Lower bounds from smaller clusters, for charges (+6, −2, −3, −1) of masses (3, 1.5, 1.5, 1)

Four point charges move in continuous three-dimensional space, with H = Σ pᵢ²/2mᵢ + Σᵢ<ⱼ qᵢqⱼ/rᵢⱼ and ħ = 1. Particles 1 to 4 have charges +6, −2, −3, −1 and masses 3, 1.5, 1.5, 1. E is the bottom of the spectrum, at zero total momentum. Labels such as 12 name groups of particles. Bound E by splitting H.

Bounds are rounded outwards (lower ones down, upper ones up). Gaps, and percentages of them, come from the printed numbers.

If H is split into pieces, E is at least the sum of their ground energies. An attraction −g/r with kinetic energy νk²/2, where the momentum k is conjugate to the separation, has the ground energy −g²/(2ν). An isolated pair has ν = 1/mᵢ + 1/mⱼ:
attracting pairs | g | ν | energy alone
12 | 12 | 1 | −72
13 | 18 | 1 | −162
14 | 6 | 4/3 | −13.5

Drop the repulsions (23, 24, 34) and divide each particle's kinetic energy equally among its attractions. Rounded down, the pairs get ν₁₂ = ν₁₃ = 7/9; ν₁₄ = 10/9, so E ≥ −½[144/(7/9) + 324/(7/9) + 36/(10/9)] ≥ −317.06. Better, particle 1 gives all to 13. Then ν₁₂ = 2/3; ν₁₃ = ν₁₄ = 1, and E ≥ −½[144/(2/3) + 324/1 + 36/1] = −288.00.

At zero total momentum p₁ can be eliminated, and any combination Σcₙpₙ with cⱼ − cᵢ = 1 (and c₁ = 0) is conjugate to the separation of i and j. A semidefinite program picks
k₁₂ = p₂ + 0.111p₃ + 0.237p₄, ν₁₂ = 0.945
k₁₃ = 0.23p₂ + p₃ + 0.286p₄, ν₁₃ = 0.987
k₁₄ = 0.037p₂ + 0.022p₃ + p₄, ν₁₄ = 1.199
To three decimals, Σνk² is 0.999p₂² + 0.999p₃² + 1.333p₄² + 0.666p₂·p₃ + 0.667p₂·p₄ + 0.667p₃·p₄, and twice the kinetic energy is p₂² + p₃² + 1.333p₄² + 0.667p₂·p₃ + 0.667p₂·p₄ + 0.667p₃·p₄. Unrounded, the latter minus the former is positive semidefinite. So E ≥ −½[144/0.945 + 324/0.987 + 36/1.199] ≥ −255.34.

A triple can also keep part of a repulsion. Each takes a positive part of the kinetic form, which fixes its three ν (rounded here, with their shares of the isolated values; the rest of each is spent in triples that lack that pair). Its energy is at least inf (hφ)/φ for its Hamiltonian h and any φ > 0 (Barta). Here log φ is a polynomial of 255 terms in compactified distances, and Bernstein expansions verify the infimum. With optimized shares:
123: potential −11.04/r₁₂ − 16.74/r₁₃ + 6/r₂₃, with ν₁₂ = 0.8936 (89%), ν₁₃ = 0.9280 (93%), ν₂₃ = 1.1796 (88%). Its pair 13 alone would have −151.0, and the triple is above −172.930.
124: potential −0.96/r₁₂ − 2.52/r₁₄ + 2/r₂₄, with ν₁₂ = 0.1053 (11%), ν₁₄ = 0.6860 (51%), ν₂₄ = 0.6493 (39%). Its pair 14 alone would have −4.629, and the triple is above −4.673.
134: potential −1.26/r₁₃ − 3.48/r₁₄ + 3/r₃₄, with ν₁₃ = 0.07192 (7.2%), ν₁₄ = 0.53561 (40%), ν₃₄ = 0.48995 (29%). Its pair 14 alone would have −11.31, and the triple is above −11.437.
So E ≥ −172.930 − 4.673 − 11.437 ≥ −189.04.

From above, 200 correlated Gaussians give E ≤ −188.36, in ball arithmetic. Relative to that energy:
pieces | E ≥ | gap | seconds
pairs, equal shares | −317.06 | 68% | –
pairs, tuned shares | −288.00 | 53% | –
pairs, mixed momenta | −255.34 | 36% | 0.02
triples | −189.04 | 0.36% | 49
Thus −189.04 ≤ E ≤ −188.36, from the row for triples. Triples close 99% of the gap that pairs leave.

The rest is uncertified. The triples' own trial energies add up to −188.52, so up to about 76% of their gap comes from bounding them, and the rest from the splitting. With the repulsions dropped, the best triples would give about −254. In the Gaussian state the repulsion is 41.5 (23), 1.91 (24) and 2.94 (34), or 69% of the pairs' gap of 66.98. Each triple's mean in that state exceeds its bound. The last column is the loss, relative to |E|, of the best splitting without that triple and its copies.
triple | mean | excess, over all copies | loss without it
123 | −172.601 | 0.329 | 28%
124 | −4.538 | 0.135 | 1.9%
134 | −11.227 | 0.210 | 3.9%

The relaxations' optimal ⟨1/r⟩, beside the Gaussian state's:
pairs | coupling | pairs' optimum | triples' optimum | Gaussians
12 | −12 | 12.7 | 8.7 | 8.71
13 | −18 | 18.2 | 17 | 17.4
14 | −6 | 5.00 | 1.1 | 0.987
23 | +6 | dropped | 6.9 | 6.91
24 | +2 | dropped | 0.99 | 0.955
34 | +3 | dropped | 1.1 | 0.979